From DQG towards DQG+T1+T2, one inequality at a time: H₂AsPH₂, (6e, 6o)

The model geometry is Cs, with these bond lengths in Å: As–P 2.35; P–H1, P–H2 1.43; As–H3, As–H4 1.53. Angles: H1–P–As 93°, H3–As–P 92°. Dihedrals: H1–P–As–H3 179°, H2–P–As–H3 −89°. H is the Coulomb Hamiltonian of 6 electrons in the 6 natural orbitals of a ¹A′ CASSCF/cc-pVDZ solution, with 23 inner orbitals (17 a′, 6 a″) kept full. This finite model is defined by its integrals in double precision, and its lower bounds say nothing about the continuum.

Orbitals (Cs labels; main atomic weights):
1 (a′): σ(As–H); As 4p 54%, H3/H4 1s 36%
2 (a″): σ(As–H); H3/H4 1s 53%, As 4p 45%
3 (a′): σ(As–P); As 4p 44%, P 3p 43%
4 (a′): σ*(As–P); As 4p 49%, P 3p 39%
5 (a″): σ*(As–H); As 4p 51%, H3/H4 1s 46%
6 (a′): σ*(As–H); H3/H4 1s 45%, As 4p 30%

The determinant Φ with occupations |222000⟩ lies at −2577.2252 hartree. E is H's lowest singlet eigenvalue, in millihartree (mEh) from there, and −E will be called the correlation energy. Starting from the DQG lower bound, how much does each short violated inequality of type T1 or T2 buy?

Energy bounds are rounded outwards (lower ones down, upper ones up). The gaps and percentages that follow come from the printed numbers.

⟨H⟩ is linear in the one- and two-electron density matrices (the moments), so its minimum under conditions that every state obeys is a lower bound, here certified in interval arithmetic. The minimizing moments are called the optimum. With annihilators a, occupations n = a†a and their total N, ⟨B†B⟩ ≥ 0 for any linear combination B of monomials aa (D), a†a† (Q) or a†a (G). For aaa (T1) or a†aa (T2), the three-electron terms cancel in ⟨B†B + BB†⟩ ≥ 0. The moments are spin-invariant, and obey the sum rules ⟨X(N − 6)⟩ = ⟨XS_z⟩ = 0 for X = 1 or a†a.

Full CI (95 ¹A′ functions) gives a state Ψ with the leading weights |222000⟩ 0.957, |220200⟩ 0.012, |112011⟩ 0.0093, |202020⟩ 0.0060, |022002⟩ 0.0027, |202002⟩ 0.0025 and occupations 1.977, 1.969, 1.967, 0.032, 0.029, 0.026. Ψ proves E ≤ −45.3390 and is numerically exact, so a lower bound's gap to that is its own slack. DQG gives E ≥ −47.90, a gap of 5.6% of the correlation energy, and DQG+T1+T2 gives E ≥ −45.3462 (0.016%, in 0.4 s). Each step below finds a few monomials that expose a violation in the last optimum, imposes the condition on all their combinations (a small block of its matrix), and minimizes again. Progress is given as a share of the way from DQG to DQG+T1+T2. Moments are uncertified, and those of the DQG optimum include the occupations 1.974, 1.969, 1.966, 0.034, 0.031, 0.026.

Step 1. The optimum violates T2 on orbitals 1 [σ(As–H)] and 5, 6 [σ*(As–H)]. Take B₁ = a†₆↓a₅↑a₁↑ and B₂ = a†₅↓a₆↑a₁↑ (braces are anticommutators).
rounded mean of | Ψ | DQG
{B₁†, B₁} = n₁↑n₅↑(1−n₆↓) + (1−n₁↑)(1−n₅↑)n₆↓ = n₆↓ + n₁↑n₅↑ − n₁↑n₆↓ − n₅↑n₆↓ | 0.0105 | 0.0141
{B₂†, B₂} = n₁↑(1−n₅↓)n₆↑ + (1−n₁↑)n₅↓(1−n₆↑) | 0.0054 | 0.0036
{B₁†, B₂} = −[n₁↑ + (1−n₁↑)]a†₅↑a†₅↓a₆↓a₆↑ = −a†₅↑a†₅↓a₆↓a₆↑ | −0.0065 | −0.0084
In the last column the cross term's size exceeds the Cauchy–Schwarz limit √(0.0141×0.0036) = 0.0071. For B = B₁ + 2B₂, ⟨B†B + BB†⟩ = 0.0141 + 4×0.0036 − 4×0.0084 = −0.0051, against 0.0061 in Ψ. Then E ≥ −47.81, up by 0.09, and 3.5% of the way.

Step 2. The optimum violates T2 on orbitals 1, 2 [σ(As–H)] and 5, 6 [σ*(As–H)]. Take B₁ = a†₁↓a₆↓a₂↑ and B₂ = a†₂↓a₅↓a₂↑.
rounded mean of | Ψ | after step 1
{B₁†, B₁} = (1−n₁↓)n₂↑n₆↓ + n₁↓(1−n₂↑)(1−n₆↓) = n₁↓ − n₁↓n₂↑ − n₁↓n₆↓ + n₂↑n₆↓ | 0.0108 | 0.0130
{B₂†, B₂} = n₂↑(1−n₂↓)n₅↓ + (1−n₂↑)n₂↓(1−n₅↓) | 0.0061 | 0.0033
{B₁†, B₂} = −[n₂↑ + (1−n₂↑)]a†₂↓a†₆↓a₅↓a₁↓ = −a†₂↓a†₆↓a₅↓a₁↓ | 0.0069 | 0.0076
In the last column the cross term's size exceeds the Cauchy–Schwarz limit √(0.0130×0.0033) = 0.0065. For B = B₁ − 2B₂, ⟨B†B + BB†⟩ = 0.0130 + 4×0.0033 − 4×0.0076 = −0.0042, against 0.0076 in Ψ. Then E ≥ −47.77, up by 0.04, and 5.1% of the way.

Step 3. The optimum violates T1 on orbitals 1, 2 [σ(As–H)], 3 [σ(As–P)], 4 [σ*(As–P)] and 5, 6 [σ*(As–H)]. Take B₁ = a₄↓a₄↑a₁↑, B₂ = a₅↓a₄↑a₂↑ and B₃ = a₆↓a₄↑a₃↑.
rounded mean of | Ψ | after step 2
{B₁†, B₁} = n₁↑n₄↑n₄↓ + (1−n₁↑)(1−n₄↑)(1−n₄↓) = 1 − n₁↑ − n₄↑ − n₄↓ + n₁↑n₄↑ + n₁↑n₄↓ + n₄↑n₄↓ | 0.0219 | 0.0228
{B₂†, B₂} = n₂↑n₄↑n₅↓ + (1−n₂↑)(1−n₄↑)(1−n₅↓) | 0.0061 | 0.0041
{B₃†, B₃} = n₃↑n₄↑n₆↓ + (1−n₃↑)(1−n₄↑)(1−n₆↓) | 0.0023 | 0.0012
{B₁†, B₂} = [n₄↑ + (1−n₄↑)]a†₁↑a†₄↓a₅↓a₂↑ = a†₁↑a†₄↓a₅↓a₂↑ | 0.0013 | 0.0010
{B₁†, B₃} = [n₄↑ + (1−n₄↑)]a†₁↑a†₄↓a₆↓a₃↑ = a†₁↑a†₄↓a₆↓a₃↑ | 0.0038 | 0.0055
{B₂†, B₃} = [n₄↑ + (1−n₄↑)]a†₂↑a†₅↓a₆↓a₃↑ = a†₂↑a†₅↓a₆↓a₃↑ | −0.0022 | −0.0021
For B = B₁ − B₂ − 3B₃, the last column gives ⟨B†B + BB†⟩ = 0.0228 + 0.0041 + 9×0.0012 − 2×0.0010 − 6×0.0055 − 6×0.0021 = −0.0099, against 0.0101 in Ψ. Then E ≥ −47.69, up by 0.08, and 8.2% of the way.

Step 4. The optimum violates T1 on orbitals 1, 2 [σ(As–H)] and 5, 6 [σ*(As–H)]. Take B₁ = a₆↑a₂↓a₂↑, B₂ = a₅↑a₂↑a₁↓ and B₃ = a₅↑a₂↓a₁↑.
rounded mean of | Ψ | after step 3
{B₁†, B₁} = n₂↑n₂↓n₆↑ + (1−n₂↑)(1−n₂↓)(1−n₆↑) = 1 − n₂↑ − n₂↓ − n₆↑ + n₂↑n₂↓ + n₂↑n₆↑ + n₂↓n₆↑ | 0.0108 | 0.0127
{B₂†, B₂} = n₁↓n₂↑n₅↑ + (1−n₁↓)(1−n₂↑)(1−n₅↑) | 0.0062 | 0.0042
{B₃†, B₃} = n₁↑n₂↓n₅↑ + (1−n₁↑)(1−n₂↓)(1−n₅↑) | 0.0058 | 0.0041
{B₁†, B₂} = −[n₂↑ + (1−n₂↑)]a†₂↓a†₆↑a₅↑a₁↓ = −a†₂↓a†₆↑a₅↑a₁↓ | 0.0070 | 0.0074
{B₁†, B₃} = [n₂↓ + (1−n₂↓)]a†₂↑a†₆↑a₅↑a₁↑ = a†₂↑a†₆↑a₅↑a₁↑ | −0.0069 | −0.0074
{B₂†, B₃} = [n₅↑ + (1−n₅↑)]a†₁↓a†₂↑a₂↓a₁↑ = a†₁↓a†₂↑a₂↓a₁↑ | −0.0049 | −0.0030
For B = B₁ − B₂ + B₃, the last column gives ⟨B†B + BB†⟩ = 0.0127 + 0.0042 + 0.0041 − 2×0.0074 − 2×0.0074 + 2×0.0030 = −0.0026, against 0.0048 in Ψ. Then E ≥ −47.63, up by 0.06, and 11% of the way.

Step 5. The optimum violates T1 on orbitals 1 [σ(As–H)], 3 [σ(As–P)], 4 [σ*(As–P)] and 6 [σ*(As–H)]. Take B₁ = a₆↓a₃↑a₁↑ and B₂ = a₄↓a₃↑a₁↑.
rounded mean of | Ψ | after step 4
{B₁†, B₁} = n₁↑n₃↑n₆↓ + (1−n₁↑)(1−n₃↑)(1−n₆↓) = 1 − n₁↑ − n₃↑ − n₆↓ + n₁↑n₃↑ + n₁↑n₆↓ + n₃↑n₆↓ | 0.0053 | 0.0039
{B₂†, B₂} = n₁↑n₃↑n₄↓ + (1−n₁↑)(1−n₃↑)(1−n₄↓) | 0.0006 | 0.0005
{B₁†, B₂} = [n₁↑n₃↑ − (1−n₁↑)(1−n₃↑)]a†₆↓a₄↓ = −(1 − n₁↑ − n₃↑)a†₆↓a₄↓ | −0.0015 | −0.0021
In the last column the cross term's size exceeds the Cauchy–Schwarz limit √(0.0039×0.0005) = 0.0014. For B = B₁ + 2B₂, ⟨B†B + BB†⟩ = 0.0039 + 4×0.0005 − 4×0.0021 = −0.0025, against 0.0017 in Ψ. Then E ≥ −47.62, up by 0.01, and 11% of the way.

Step 6. The optimum violates T2 on orbitals 1 [σ(As–H)], 4 [σ*(As–P)] and 6 [σ*(As–H)]. Take B₁ = a†₆↓a₄↑a₁↑, B₂ = a†₄↓a₆↑a₁↑ and B₃ = a†₄↓a₄↑a₁↑.
rounded mean of | Ψ | after step 5
{B₁†, B₁} = n₁↑n₄↑(1−n₆↓) + (1−n₁↑)(1−n₄↑)n₆↓ = n₆↓ + n₁↑n₄↑ − n₁↑n₆↓ − n₄↑n₆↓ | 0.0186 | 0.0195
{B₂†, B₂} = n₁↑(1−n₄↓)n₆↑ + (1−n₁↑)n₄↓(1−n₆↑) | 0.0072 | 0.0053
{B₃†, B₃} = n₁↑n₄↑(1−n₄↓) + (1−n₁↑)(1−n₄↑)n₄↓ | 0.0022 | 0.0014
{B₁†, B₂} = −[n₁↑ + (1−n₁↑)]a†₄↑a†₄↓a₆↓a₆↑ = −a†₄↑a†₄↓a₆↓a₆↑ | −0.0022 | −0.0046
{B₁†, B₃} = −[n₁↑n₄↑ − (1−n₁↑)(1−n₄↑)]a†₄↓a₆↓ = (1 − n₁↑ − n₄↑)a†₄↓a₆↓ | −0.0028 | −0.0020
{B₂†, B₃} = [n₁↑(1−n₄↓) − (1−n₁↑)n₄↓]a†₆↑a₄↑ = (n₁↑ − n₄↓)a†₆↑a₄↑ | −0.0025 | −0.0027
For B = B₁ + 2B₂ + 3B₃, the last column gives ⟨B†B + BB†⟩ = 0.0195 + 4×0.0053 + 9×0.0014 − 4×0.0046 − 6×0.0020 − 12×0.0027 = −0.0095, against 0.0116 in Ψ. Then E ≥ −47.58, up by 0.04, and 13% of the way.

Step 7. The optimum violates T1 on orbitals 1, 2 [σ(As–H)], 3 [σ(As–P)], 4 [σ*(As–P)] and 5 [σ*(As–H)]. Take B₁ = a₅↑a₃↓a₃↑, B₂ = a₄↑a₂↑a₁↓ and B₃ = a₄↑a₃↓a₂↑, with {B₁†, B₂} = 0.
rounded mean of | Ψ | after step 6
{B₁†, B₁} = n₃↑n₃↓n₅↑ + (1−n₃↑)(1−n₃↓)(1−n₅↑) = 1 − n₃↑ − n₃↓ − n₅↑ + n₃↑n₃↓ + n₃↑n₅↑ + n₃↓n₅↑ | 0.0246 | 0.0249
{B₂†, B₂} = n₁↓n₂↑n₄↑ + (1−n₁↓)(1−n₂↑)(1−n₄↑) | 0.0182 | 0.0164
{B₃†, B₃} = n₂↑n₃↓n₄↑ + (1−n₂↑)(1−n₃↓)(1−n₄↑) | 0.0031 | 0.0016
{B₁†, B₃} = [n₃↓ + (1−n₃↓)]a†₃↑a†₅↑a₄↑a₂↑ = a†₃↑a†₅↑a₄↑a₂↑ | 0.0039 | 0.0053
{B₂†, B₃} = −[n₂↑n₄↑ − (1−n₂↑)(1−n₄↑)]a†₁↓a₃↓ = (1 − n₂↑ − n₄↑)a†₁↓a₃↓ | −0.0058 | −0.0051
For B = B₁ − B₂ − 4B₃, the last column gives ⟨B†B + BB†⟩ = 0.0249 + 0.0164 + 16×0.0016 − 8×0.0053 − 8×0.0051 = −0.0163, against 0.0148 in Ψ. Then E ≥ −47.53, up by 0.05, and 14% of the way.

Step 8. The optimum violates T1 on orbitals 2 [σ(As–H)], 3 [σ(As–P)], 4 [σ*(As–P)] and 5 [σ*(As–H)]. Take B₁ = a₄↓a₄↑a₂↑, B₂ = a₅↓a₄↑a₃↑ and B₃ = a₅↑a₄↓a₃↑.
rounded mean of | Ψ | after step 7
{B₁†, B₁} = n₂↑n₄↑n₄↓ + (1−n₂↑)(1−n₄↑)(1−n₄↓) = 1 − n₂↑ − n₄↑ − n₄↓ + n₂↑n₄↑ + n₂↑n₄↓ + n₄↑n₄↓ | 0.0275 | 0.0267
{B₂†, B₂} = n₃↑n₄↑n₅↓ + (1−n₃↑)(1−n₄↑)(1−n₅↓) | 0.0021 | 0.0013
{B₃†, B₃} = n₃↑n₄↓n₅↑ + (1−n₃↑)(1−n₄↓)(1−n₅↑) | 0.0023 | 0.0011
{B₁†, B₂} = [n₄↑ + (1−n₄↑)]a†₂↑a†₄↓a₅↓a₃↑ = a†₂↑a†₄↓a₅↓a₃↑ | 0.0035 | 0.0052
{B₁†, B₃} = −[n₄↓ + (1−n₄↓)]a†₂↑a†₄↑a₅↑a₃↑ = −a†₂↑a†₄↑a₅↑a₃↑ | −0.0039 | −0.0052
{B₂†, B₃} = [n₃↑ + (1−n₃↑)]a†₄↑a†₅↓a₅↑a₄↓ = a†₄↑a†₅↓a₅↑a₄↓ | −0.0007 | 0.0000
For B = B₁ − 2B₂ + 2B₃, the last column gives ⟨B†B + BB†⟩ = 0.0267 + 4×0.0013 + 4×0.0011 − 4×0.0052 − 4×0.0052 − 8×0.0000 = −0.0053, against 0.0211 in Ψ. Then E ≥ −47.52, up by 0.01, and 15% of the way.

Some later steps, taken in the same way:
step | type | the block's lowest eigenvalue | E ≥ | of the way | gap over −E
10 | T1 | −0.00043 | −47.47 | 17% | 4.7%
15 | T1 | −0.00057 | −47.26 | 25% | 4.2%
20 | T1 | −0.00033 | −47.15 | 29% | 4.0%
30 | T1 | −0.00039 | −46.79 | 43% | 3.2%
40 | T1 | −0.00019 | −46.56 | 52% | 2.7%

At step 10, withdrawing the block of step 1, 2, 3, 4, 5, 6, 7 or 8 would cost 0.05, 0.02, 0.04, 0.13, under 0.01, 0.09, 0.08 or 0.01 mEh. After step 40, the whole matrices still have an eigenvalue of −0.0018 in T1 and −0.0025 in T2.